A semiclassical series with a proved remainder for a deep well in five dimensions

(a) A particle in five dimensions has H = −∇² + V with V = g²F² and F = 2r³ + 3r (ħ²/2m = 1). E₀ is its lowest energy. Enclose E₀ for every g > 0.
(b) E₀ is its lowest energy with angular momentum ℓ = 3. The rest is as in (a).

Bounds are rounded outwards (lower ones down, upper ones up). Percentage gaps come from the rounded numbers as printed.

(a) The ground state has no node, so work among radial states. Here ∇²ψ = ψ″ + 4ψ′/r, with weight r⁴.

If exp(−∫W) decays, E₀ lies between the extremes of the local energy U = V + div W − W², where div W = W′ + 4W/r. With W = gF + W₁, U = g(div F − 2FW₁) + A, where A = div W₁ − W₁². F grows while the corrections stay bounded, so the decay is assured.

Here div F = 14r² + 15, which is 15 where F = 0. W₁ = 7r/(2r² + 3) makes the bracket equal to that everywhere, and A = −7(r² − 15)/(2r² + 3)². Now
  (2r² + 3)²(A + 1/4) = r⁴ − 4r² + 429/4 = (r² − 2)² + 413/4 ≥ 0
  (2r² + 3)²(35/3 − A) = 140r⁴/3 + 147r² ≥ 0
so 15g − 1/4 ≤ E₀ ≤ 15g + 35/3.

Next add W₂/g, with W₂ = (A − 35/3)/(2F) = −7r(20r² + 63)/(6(2r² + 3)³). Then U = 15g + 35/3 + B/g − W₂²/g², where B = div W₂ − 2W₁W₂ = 7(80r⁴ + 196r² − 315)/(2(2r² + 3)⁴). Now
  (2r² + 3)⁴(B + 109/8) = 218r⁸ + 1308r⁶ + 3223r⁴ + 3629r² + 9/8 ≥ 0
  (2r² + 3)⁴(2/3 − B) = 32r⁸/3 + 64r⁶ − 136r⁴ − 542r² + 2313/2 = (r² − 2)²(32r⁴/3 + 320r²/3 + 248) + 70r²/3 + 329/2 ≥ 0
  (2r² + 3)⁶(15/16 − W₂²) = 60r¹² + 540r¹⁰ + 2025r⁸ + 31550r⁶/9 + 4505r⁴/4 − 5337r²/2 + 10935/16 = r²(r² − 1/3)²(60r⁶ + 580r⁴ + 2405r² + 45400/9) + (455975/108)(r² − 2/5)² + 24073r²/162 + 3421/432 ≥ 0
so 15g + 35/3 − 109/(8g) − 15/(16g²) ≤ E₀ ≤ 15g + 35/3 + 2/(3g).

The earlier formula gives the better upper bound at g = 2, 8 and 32. At three couplings, the best bounds on E₀ and their gap as a share of the energy itself are
g | lower | upper | numerical (uncertified) | gap
2 | 34.6 | 41.7 | 38.4 | 18%
8 | 129.94 | 131.67 | 130.37 | 1.3%
32 | 491.23 | 491.67 | 491.27 | 0.090%

(b) Writing ψ = r³Yf(r), with Y a spherical harmonic, makes f a radial function in 11 dimensions, with ∇²f = f″ + 10f′/r and weight r¹⁰.

If exp(−∫W) decays, E₀ lies between the extremes of the local energy U = V + div W − W², where div W = W′ + 10W/r.

Here div F = 26r² + 33, which is 33 where F = 0. W₁ = 13r/(2r² + 3) makes the bracket equal to that everywhere, and A = 13(5r² + 33)/(2r² + 3)². Now
  (2r² + 3)²A = 65r² + 429 ≥ 0
  (2r² + 3)²(143/3 − A) = 572r⁴/3 + 507r² ≥ 0
so 33g ≤ E₀ ≤ 33g + 143/3.

Next add W₂/g, with W₂ = (A − 143/3)/(2F) = −13r(44r² + 117)/(6(2r² + 3)³). Then U = 33g + 143/3 + B/g − W₂²/g², where B = div W₂ − 2W₁W₂ = 13(176r⁴ + 52r² − 1287)/(2(2r² + 3)⁴). Now
  (2r² + 3)⁴(B + 207/2) = 1656r⁸ + 9936r⁶ + 23500r⁴ + 22694r² + 18 ≥ 0
  (2r² + 3)⁴(7/8 − B) = 14r⁸ + 84r⁶ − 955r⁴ − 149r² + 67491/8 = (r² − 4)²(14r⁴ + 196r² + 381) + 6(r² − 79/4)² + 2r⁴ ≥ 0
  (2r² + 3)⁶(12 − W₂²) = 768r¹² + 6912r¹⁰ + 25920r⁸ + 384764r⁶/9 + 9986r⁴ − 117081r²/4 + 8748 = (r² − 1/2)²[(r² − 2)²(768r⁴ + 10752r² + 8748) + 22712r⁴ + 14871r²] + 41884r⁸ + 85217r⁶/9 ≥ 0
so 33g + 143/3 − 207/(2g) − 12/g² ≤ E₀ ≤ 33g + 143/3 + 7/(8g).

The earlier formula gives the better upper bound at g = 4, 16 and 64. At three couplings, the best bounds on E₀ and their gap as a share of the energy itself are
g | lower | upper | numerical (uncertified) | gap
4 | 153.0 | 179.7 | 166.8 | 16%
16 | 569.1 | 575.7 | 570.6 | 1.2%
64 | 2158.04 | 2159.67 | 2158.17 | 0.076%